Eleven impenetrable particles of unequal masses

Point particles of masses 1, 6, 1, 2, 1, 3, 3, 6, 3, 6 and 2 keep that order in a hard box of length 1. H = −Σ(1/mᵢ)∂ᵢ², and ψ vanishes at every contact, so this is a billiard in an 11-simplex. Bound its ground energy E, in units of π².

Bounds are rounded outwards (lower ones down, upper ones up). Percentages come from the printed bounds.

Equal masses m are free fermions with E = 506/m, and adding mass lowers E, so 253/3 ≤ E ≤ 506.

Let s₀, …, s₁₁ be the gaps. Their product φ is positive, and its local energy Hφ/φ, whose minimum is a lower bound (Barta), is 2/(s₀s₁) + 1/(3s₁s₂) + 2/(s₂s₃) + 1/(s₃s₄) + 2/(s₄s₅) + 2/(3s₅s₆) + 2/(3s₆s₇) + 1/(3s₇s₈) + 2/(3s₈s₉) + 1/(3s₉s₁₀) + 1/(s₁₀s₁₁). Apply AM–GM with the weights (8, 1, 7, 3, 7, 3, 4, 2, 5, 2, 6)/48. The resulting monomial is least at s = (8, 9, 8, 10, 10, 10, 7, 6, 7, 7, 8, 6)/96, so π²E ≥ 8×48³/(6¹⁶·7³⁵·8³²·9¹²·10³⁰·12¹⁴·15⁵)^(1/48), or E ≥ 149.2.

Dropping the kinetic energy of every (k + 1)-th particle turns it into a wall that may stand anywhere. A block between walls costs e/length², and by Hölder the blocks together cost at least (Σ∛e)³. Unequal blocks are triangles and tetrahedra, certified by finite elements. Their e and all cube roots are rounded down.

k | frozen particles | blocks' masses and e | cost
1 | 1, 3, 5, 7, 9, 11 | (6) 1/6; (2) 1/2; (3) 1/3; (6) 1/6; (6) 1/6 | (0.550 + 0.793 + 0.693 + 0.550 + 0.550)³ ≥ 30.84
1 | 2, 4, 6, 8, 10 | (1) 1; (1) 1; (1) 1; (3) 1/3; (3) 1/3; (2) 1/2 | (1 + 1 + 1 + 0.693 + 0.693 + 0.793)³ ≥ 138.9
2 | 1, 4, 7, 10 | (6, 1) 2.475; (1, 3) 3.111; (6, 3) 1.214; (2) 1/2 | (1.352 + 1.459 + 1.066 + 0.793)³ ≥ 101.8
2 | 2, 5, 8, 11 | (1) 1; (1, 2) 3.643; (3, 3) 5/3; (3, 6) 1.214 | (1 + 1.538 + 1.185 + 1.066)³ ≥ 109.8
2 | 3, 6, 9 | (1, 6) 2.475; (2, 1) 3.643; (3, 6) 1.214; (6, 2) 1.555 | (1.352 + 1.538 + 1.066 + 1.158)³ ≥ 133.7
3 | 1, 5, 9 | (6, 1, 2) 6.729; (3, 3, 6) 3.752; (6, 2) 1.555 | (1.887 + 1.553 + 1.158)³ ≥ 97.20
3 | 2, 6, 10 | (1) 1; (1, 2, 1) 11.72; (3, 6, 3) 3.907; (2) 1/2 | (1 + 2.271 + 1.575 + 0.793)³ ≥ 179.3
3 | 3, 7, 11 | (1, 6) 2.475; (2, 1, 3) 7.924; (6, 3, 6) 2.964 | (1.352 + 1.993 + 1.436)³ ≥ 109.2
3 | 4, 8 | (1, 6, 1) 9.806; (1, 3, 3) 7.330; (3, 6, 2) 4.622 | (2.140 + 1.942 + 1.665)³ ≥ 189.8

Each particle moves in k of its k + 1 rows, so E ≥ 30.84 + 138.9 ≥ 169.7, E ≥ (101.8 + 109.8 + 133.7)/2 ≥ 172.6 and E ≥ (97.20 + 179.3 + 109.2 + 189.8)/3 ≥ 191.8. From above, try Πsᵃ, with a power a for each gap.

gap | adjacent Σ1/m | a | Σ(1/m)/(2a − 1) | mean s
s₀ | 1 | 3/2 | 1/2 | 4/46.5 = 0.086
s₁ | 1 + 1/6 = 7/6 | 3/2 | 7/12 | 4/46.5 = 0.086
s₂ | 1/6 + 1 = 7/6 | 3/2 | 7/12 | 4/46.5 = 0.086
s₃ | 1 + 1/2 = 3/2 | 7/4 | 3/5 | 4.5/46.5 = 0.097
s₄ | 1/2 + 1 = 3/2 | 7/4 | 3/5 | 4.5/46.5 = 0.097
s₅ | 1 + 1/3 = 4/3 | 7/4 | 8/15 | 4.5/46.5 = 0.097
s₆ | 1/3 + 1/3 = 2/3 | 5/4 | 4/9 | 3.5/46.5 = 0.075
s₇ | 1/3 + 1/6 = 1/2 | 5/4 | 1/3 | 3.5/46.5 = 0.075
s₈ | 1/6 + 1/3 = 1/2 | 5/4 | 1/3 | 3.5/46.5 = 0.075
s₉ | 1/3 + 1/6 = 1/2 | 5/4 | 1/3 | 3.5/46.5 = 0.075
s₁₀ | 1/6 + 1/2 = 2/3 | 5/4 | 4/9 | 3.5/46.5 = 0.075
s₁₁ | 1/2 | 5/4 | 1/3 | 3.5/46.5 = 0.075

With Σ(2a + 1) = 46.5 and the fourth column's sum, Dirichlet's integral gives π²E ≤ 45.5×44.5×(253/45)/4. A polynomial factor improves on it:

degree | terms | E ≤ | excess over 191.8 | time
0 | 1 | 288.4 | 50% | 5 ms
1 | 12 | 284.7 | 48% | 6 ms
2 | 78 | 261.3 | 36% | 10 ms
3 | 364 | 254.5 | 33% | 0.3 s

So 191.8 ≤ E ≤ 254.5, where the lower bound is that of k = 3. The last trial state has the mean gaps (0.086, 0.091, 0.092, 0.101, 0.101, 0.098, 0.077, 0.070, 0.070, 0.070, 0.075, 0.069).